Temple and Schur bounds for Cu₄ as a butterfly

All 4 sites are Cu²⁺ (s = 1/2). H = Σ J Sᵢ·Sⱼ over 5 bonds (model values, cm⁻¹):
J = 30 on 1–2
J = 12 on 1–3
J = 11 on 2–3
J = 10 on 1–4, 2–4
Bound E(S), the lowest energy of total spin S, and find the ground state's spin.

Bounds are rounded outwards (lower ones down, upper ones up), and the terms of Schur's sum are rounded up. Errors and differences come from the printed numbers.

With S(…) summing spins, H is H₀ = 30 S₁·S₂ + 10 S(1,2)·S(3,4) plus V = 2 S₁·S₃ + S₂·S₃. If S(1,2) and S(3,4) have spins a and b, H₀ has Kambe's levels ε = 10 a(a+1) − 5 b(b+1) + 5 S(S+1) − 22.5. Piece by piece,
  S₃·S(1,2) ≥ −(1/2)×(1 + 1) = −1
  S₁·S₃ ≥ −(1/2)×(1/2 + 1) = −0.75
Pairs in several pieces get their full J: 2×1 = 2 on 1–3. So V ≥ −1 − 0.75 = −1.75.

By Weyl, a sector's nth level is at least its nth ε − 1.75; ρ is this bound for n = 2. Its first Kambe state has ⟨H⟩ = η ≥ E, where each bond of V adds J × projection factors × the dot product of the groups it joins. V's squared elements w to other states follow from 6j symbols, and only nonzero ones are listed. Temple gives E ≥ η − Σw/(ρ − η) if η < ρ. The Schur complement gives E ≥ L if L < ρ and Σ w/(ε − 1.75 − L) ≤ η − L.

S = 1, 3 multiplets: (a, b) = (0, 1) at ε = −22.5, (1, 1) at −2.5, (1, 0) at 7.5.
  η = −22.5 + 0 + 0 = −22.5, and ρ = −4.25.
  To (1, 1) at −2.5: w = (2 − 1)²×1/8 = 0.125
  To (1, 0) at 7.5: w = (2 − 1)²×1/16 = 0.0625
  Temple: E ≥ −22.5 − 0.1875/18.25 ≥ −22.51028.
  Schur: L = −22.50906 works, as 0.125/18.25906 + 0.0625/28.25906 ≤ 0.006846 + 0.002212 = 0.009058 ≤ 0.00906.

S = 0, 2 multiplets: (a, b) = (0, 0) at ε = −22.5, (1, 1) at −12.5.
  η = −22.5 + 0 + 0 = −22.5, and ρ = −14.25.
  To (1, 1) at −12.5: w = (2 − 1)²×3/16 = 0.1875
  Temple: E ≥ −22.5 − 0.1875/8.25 ≥ −22.52273.
  Schur: L = −22.52267 works, as 0.1875/8.27267 ≤ 0.022665 ≤ 0.02267.

Diagonalization certifies −22.508915 ≤ E(1) ≤ −22.508914. Errors from that upper end, relative to η − E ≈ −22.5 + 22.508914 = 0.008914, with Schur and Ritz keeping the lowest Kambe states exactly:
  Weyl: ≥ −24.25 (19532%)
  Temple: ≥ −22.51028 (15%)
  1 state: ≥ −22.50906 (1.6%), ≤ −22.5 (100%)
  2 states: ≥ −22.50907 (1.8%), ≤ −22.50649 (27%)
Schur's bound holds at every size, but need not rise with it.

For other spins Weyl gives E(2) ≥ 15.75 from (1, 1). That leaves S = 0 and 1 open. With every sector diagonalized, E(0) ≤ −22.522001 and any other spin has E ≥ −22.508915, so 0 is lowest, by at least 0.013086 cm⁻¹.